The saturation field of the ionic Hubbard model on a two-dimensional net with triangles, four-rings and four sites per cell

Spin-½ electrons move on an infinite two-dimensional lattice with sites A, B, C and D in each cell. Each cell's bonds, with the far end's cell offset in brackets, are of four types:
  α: A–B
  β: A–C, B–C
  γ: A–D, B–D
  δ: C–C(0,1), C–C(1,1)
Coordination numbers are 3 for A and B, 6 for C, and 2 for D.

  H = −Σ_bonds t T_ij + Σ_sites [U d_i + ε n_i],

with T_ij = Σ_σ (c†_iσ c_jσ + h.c.), n_i = n_i↑ + n_i↓ and d_i = n_i↑ n_i↓. Here t = 1 and U = 6; ε = −0.5 on A and B; ε = 0.5 on C and D. There is n = 1 electron per site. A field adds −ω times the total Sᶻ. What is the least ω = ω_c at which the state with all spins up is a ground state?

Bounds are rounded outwards (lower ones down, upper ones up), and Lanczos's values of Δ up; a tiny safety margin can shift even round values. Percentages come from the printed bounds.

A lower bound on ω_c. The polarized state cannot hop, and is an eigenstate of H with energy 0 per site. If one flipped spin changes H by Δ, a dilute gas of them wins for ω < −Δ. Apply S⁻_C, summed over the cells R with phase exp(ik·R) at k = (0, π). Lanczos's recursion from this state has the diagonal elements 0, 6, 124/21, ≈6.0155, ≈6.1001 and squared couplings 20, 25.2, 49904/2205, ≈21.368. Numbers marked ≈ are rounded from exact fractions, which the later steps use. Two vectors give Δ = 3 − √(9 + 20) ≤ −2.3851, and further ones −3.1446, −3.4397 and −3.5602.
A larger basis has every configuration, up to translation, that H reaches in a few steps from a flip within one site. With 112 of them, the lowest Δ is about −1.522 at k = (0, 0), −2.301 at (0, π/2), −3.468 at (0, π), −1.782 at (π/2, 0), −1.966 at (2π/3, −2π/3), −2.878 at (2π/3, 2π/3) and −2.170 at (π, 0). At k = (0, π) the proved bounds are:
steps | configurations | ω_c is at least
1 | 18 | 2.4787
2 | 44 | 3.1947
3 | 112 | 3.4678
4 | 240 | 3.5768
6 | 688 | 3.6401
The flip can also fall apart. A hole at k = (0, π) changes H by at most −4.8401, and a distant down electron at k = (0, 0) by at most 1.6716, so ω_c ≥ 3.1685, which is no better.

An upper bound. Spread the terms of one cell of H − ωSᶻ − μ Σ n_i over equivalent places in a cluster operator h, or in several (I, II, …). The whole is then a positive sum of symmetric copies of these, so if all spins up is lowest in each, it is an exact ground state. The table has the least ω for which this was proved, with each type of term's total shared equally and with the shares optimized. In equal sharing, each of several clusters counts once for every symmetric copy that it has per cell. The equivalent sites are A ~ B. Sites are named by position, so B10 is site B of cell (1,0).
row | sites | bonds | equal weights | optimized | excess over 3.6401 | seconds
(a) | A00 B00; A00 C00; A00 D00; C00 C01 | 1α; 1β; 1γ; 1δ | 9.370 | 6.407 | 76% | 0.1
(b) | A00 B00 C00; A00 B00 D00; A00 C00 C01 | 1α 2β; 1α 2γ; 1β 1δ | 6.648 | 6.201 | 70% | 0.4
(c) | A00 B00 D00; A00 C00 C01 | 1α 2γ; 1β 1δ | 8.443 | 6.284 | 73% | 0.2
(d) | A00 B00 C00 D00; A00 B00 C00 C01 | 1α 2β 2γ; 1α 2β 1δ | 7.008 | 6.162 | 69% | 0.4
(e) | A00 B00 C00 D00 C01 | 1α 2β 2γ 1δ | 6.208 | 6.157 | 69% | 0.2
(f) | A00 B00 C00 D00 A01 C01 | 1α 3β 2γ 1δ | 6.154 | 6.136 | 69% | 0.8
(g) | A00 B00 C00 D00 C01 C11 | 1α 2β 2γ 2δ | 6.639 | 5.437 | 49% | 0.8
(h) | A00 B00 C00 D00 A01 B01 C01 | 2α 4β 2γ 1δ | 6.118 | 6.117 | 68% | 2
(i) | C00 A01 B01 C01 D01 C02 C12 | 1α 2β 2γ 3δ | 7.510 | 5.039 | 38% | 2

Row (a), with sites numbered from 1 as listed, has bonds α 12 in I, β 12 in II, γ 12 in III and δ 12 in IV. At ω = 6.42 and μ = 2.593, take
  h on I = −T_12 − 4.009(Sᶻ_1 + Sᶻ_2)/2.
  h on II = −2 T_12 + 12.146 d_1 − 0.061 d_2 − 6.163 n_1 + 0.035 n_2 − 7.358 Sᶻ_1 − 0.887 Sᶻ_2.
  h on III = −2 T_12 − 0.146 d_1 + 6 d_2 − 0.023 n_1 − 2.093 n_2 − 1.473 Sᶻ_1 − 6.42 Sᶻ_2.
  h on IV = −2 T_12 + 6.061(d_1 + d_2)/2 − 2.128(n_1 + n_2)/2 − 5.533(Sᶻ_1 + Sᶻ_2)/2.
All spins up has −2.0045, −10.2505, −6.0625 and −4.8945. With Sᶻ lower by ½, 1, 3/2, … the lowest levels exceed that by about 0.002, 0.005, 2.01, 4.01 on I; 0.002, 0.005, 6.73, 8.25 on II; 0.005, 0.01, 4.97, 7.89 on III; 0.45, 0.004, 3.21, 5.53 on IV. So ω_c ≤ 6.42. The table's 6.407 has a separate certificate, not shown, with less rounded coefficients.

Row (c) has bonds α 12, γ 13 23 in I and β 12, δ 23 in II. At ω = 6.29 and μ = 2.293, take
  h on I = −T_12 − 2(T_13 + T_23)/2 + 6 d_3 + 0.273(n_1 + n_2)/2 − 1.793 n_3 − 4.547(Sᶻ_1 + Sᶻ_2)/2 − 6.29 Sᶻ_3.
  h on II = −2 T_12 − 2 T_23 + 12 d_1 + 5.228 d_2 + 0.772 d_3 − 5.859 n_1 − 1.99 n_2 + 0.197 n_3 − 8.033 Sᶻ_1 − 3.489 Sᶻ_2 − 2.801 Sᶻ_3.
All spins up has −6.9385 and −14.8135. The levels exceed that by about 0.0003, 0.001, 1.36, 3.63, 8.28, 10.84 on I; 0.002, 0.003, 2.70, 5.42, 11.18, 14.32 on II. So ω_c ≤ 6.29. The table's 6.284 has a separate certificate.

Row (f) has bonds α 12, β 13 23 56, γ 14 24, δ 36. At ω = 6.14 and μ = 1.84, take
  h = −T_12 − 1.693(T_13 + T_23)/2 − 0.307 T_56 − 2(T_14 + T_24)/2 − 2 T_36 + 11.013(d_1 + d_2)/2 + 0.987 d_5 + 3.724 d_3 + 2.276 d_6 + 6 d_4 − 4.488(n_1 + n_2)/2 − 0.192 n_5 − 1.001 n_3 − 0.339 n_6 − 1.34 n_4 − 10.484(Sᶻ_1 + Sᶻ_2)/2 − 1.796 Sᶻ_5 − 3.259 Sᶻ_3 − 2.881 Sᶻ_6 − 6.14 Sᶻ_4.
All spins up has −19.64. The levels exceed that by about 0.001, 0.002, 1.05, 1.81, 4.44, 6.10, 8.54, 11.34, 14.41, 17.48, 21.38, 24.56. So ω_c ≤ 6.14. The table's 6.136 has a separate certificate.

Row (g) has bonds α 12, β 13 23, γ 14 24, δ 35 36. At ω = 5.44 and μ = 2.405, take
  h = −T_12 − 2(T_13 + T_23)/2 − 2(T_14 + T_24)/2 − 2(T_35 + T_36)/2 + 12(d_1 + d_2)/2 + 4.398 d_3 + 1.602(d_5 + d_6)/2 + 6 d_4 − 5.81(n_1 + n_2)/2 − 1.754 n_3 − 0.151(n_5 + n_6)/2 − 1.905 n_4 − 10.88(Sᶻ_1 + Sᶻ_2)/2 − 3.02 Sᶻ_3 − 2.42(Sᶻ_5 + Sᶻ_6)/2 − 5.44 Sᶻ_4.
All spins up has −20.5. The levels exceed that by about 0.0004, 0.001, 0.46, 1.11, 3.19, 4.58, 7.52, 9.37, 12.62, 15.06, 19.63, 21.76. So ω_c ≤ 5.44. The table's 5.437 has a separate certificate.

Row (i) is best, and equal weights reach only 6.118. Result: 3.6401 ≤ ω_c ≤ 5.039. So no larger complex can lie more than 1.3989 per flip below the best of the trial states. The upper bound comes from row (i), by a separate certificate that is not shown.